Frustrating spins 1/2 on an 11-site fragment of the kagome lattice

All 11 sites have spin s = 1/2. H = Σ J Sᵢ·Sⱼ over 14 bonds:
J = 4 on 1–3, 2–3, 3–5, 4–5, 4–8, 5–6, 6–7, 6–9
J = −1 on 1–2, 7–9, 8–11, 10–11
J = x on 3–6, 5–8
As x rises from 0, bound the first point x* at which the ground state's total spin changes.

Bounds are rounded outwards (lower ones down, upper ones up), and the intercepts and slopes of the states' lines are rounded up. Percentages come from the printed bounds.

Write H = A + xB. For x ≤ 0, Lieb–Mattis applies to the sublattices {1,2,5,7…11} and {3,4,6}, of spins 8×1/2 = 4 and 3×1/2 = 3/2, so S = 5/2. Let E be the lowest energy with S = 5/2, and F that of the other 5 sectors. Certified diagonalization (<0.1 s) gives, at x = 0:
S | multiplets | energy ≥ | slope ⟨B⟩ ≤
1/2 | 132 | −14.057 | 0.307
3/2 | 165 | −14.186 | 0.318
5/2 | 110 | −14.336 | 0.329
7/2 | 44 | −9.340 | 0.337
9/2 | 10 | −2.731 | 0.329
11/2 | 1 | 6.999 | 0.501

Split B into solvable pieces:
  S₃·S₆ ≥ −(1/2)×(1/2 + 1) = −0.75
  S₅·S₈ ≥ −(1/2)×(1/2 + 1) = −0.75
So B ≥ −0.75 − 0.75 = −1.5. By Weyl, F ≥ −14.186 − 1.5x while E's state at x = 0 gives E ≤ −14.335 + 0.329x, so x* ≥ 0.149/1.829 ≥ 0.0814.

E and F are concave, so they lie above their chords and below their states' lines ⟨A⟩ + x⟨B⟩. The spin holds while one of E's lines is under F's chords, and has changed once one of F's lines is under E's chords. A coarse scan first finds the spin changed at x = 5, so start there.
x = 5: E ≥ −13.515 with line −10.437 − 0.615x, and F ≥ −13.917 (S = 1/2) with line −9.611 − 0.861x.
  −14.335 + 0.329x minus F's chord is −0.149 at 0 and 1.227 at 5, so x* ≥ 5×0.149/1.376 ≥ 0.54.
  −9.611 − 0.861x minus E's chord is 4.725 at 0 and −0.401 at 5, so x* ≤ 5×4.725/5.126 ≤ 4.61.
x = 3: E ≥ −13.506 with line −14.133 + 0.21x, and F ≥ −13.437 (S = 3/2) with line −13.867 + 0.144x.
  [0, 3] is safe: at worst, where two of E's lines meet at 0.202/0.119, −13.776 < −13.763.
  −14.133 + 0.21x minus F's chord is −0.066 at 3 and 0.834 at 5, so x* ≥ 3 + 2×0.066/0.9 ≥ 3.14.
  −9.611 − 0.861x minus E's chord is 1.312 at 3 and −0.401 at 5, so x* ≤ 3 + 2×1.312/1.713 ≤ 4.54.
x = 4: E ≥ −13.339 with line −13.745 + 0.102x, and F ≥ −13.39 (S = 1/2) with line −12.757 − 0.157x.
  −14.133 + 0.21x minus F's chord is −0.066 at 3 and 0.097 at 4, so x* ≥ 3 + 1×0.066/0.163 ≥ 3.40.
  −12.757 − 0.157x minus E's chord is 0.278 at 3 and −0.046 at 4, so x* ≤ 3 + 1×0.278/0.324 ≤ 3.86.
x = 3.5: E ≥ −13.41 with line −14.009 + 0.172x, and F ≥ −13.383 (S = 3/2) with line −13.607 + 0.065x.
  [3, 3.5] is safe: at worst, at 3.5, −13.407 < −13.383.
  −14.009 + 0.172x minus F's chord is −0.024 at 3.5 and 0.069 at 4, so x* ≥ 3.5 + 0.5×0.024/0.093 ≥ 3.62.
  −12.757 − 0.157x minus E's chord is 0.1035 at 3.5 and −0.046 at 4, so x* ≤ 3.5 + 0.5×0.1035/0.1495 ≤ 3.85.
x = 3.7: E ≥ −13.377 with line −13.9324 + 0.1502x, and F ≥ −13.3746 (S = 3/2) with line −13.4392 + 0.0175x.
  [3.5, 3.7] is safe: at worst, at 3.7, −13.376 < −13.375.
  −13.9324 + 0.1502x minus F's chord is −0.00206 at 3.7 and 0.0584 at 4, so x* ≥ 3.7 + 0.3×0.00206/0.06046 ≥ 3.710.
  −13.4392 + 0.0175x minus E's chord is 0.00255 at 3.7 and −0.0302 at 4, so x* ≤ 3.7 + 0.3×0.00255/0.03275 ≤ 3.724.
x = 3.73: E ≥ −13.3725 with line −13.9184 + 0.1464x, and F ≥ −13.3742 (S = 3/2) with line −13.4095 + 0.0095x.
  −13.9184 + 0.1464x minus F's chord is −0.00212 at 3.7 and 0.001872 at 3.73, so x* ≥ 3.7 + 0.03×0.00212/0.003992 ≥ 3.7159.
  −13.4095 + 0.0095x minus E's chord is 0.00265 at 3.7 and −0.001565 at 3.73, so x* ≤ 3.7 + 0.03×0.00265/0.004215 ≤ 3.7189.

So 3.7159 ≤ x* ≤ 3.7189. The width is 0.081% of the lower end, and Weyl's bound reached 2.2% of that end. Classical spins start to cant near 2.00. Further diagonalization finds a ground state with S = 3/2 at x = 3.73; S = 1/2 at x = 5 and 10.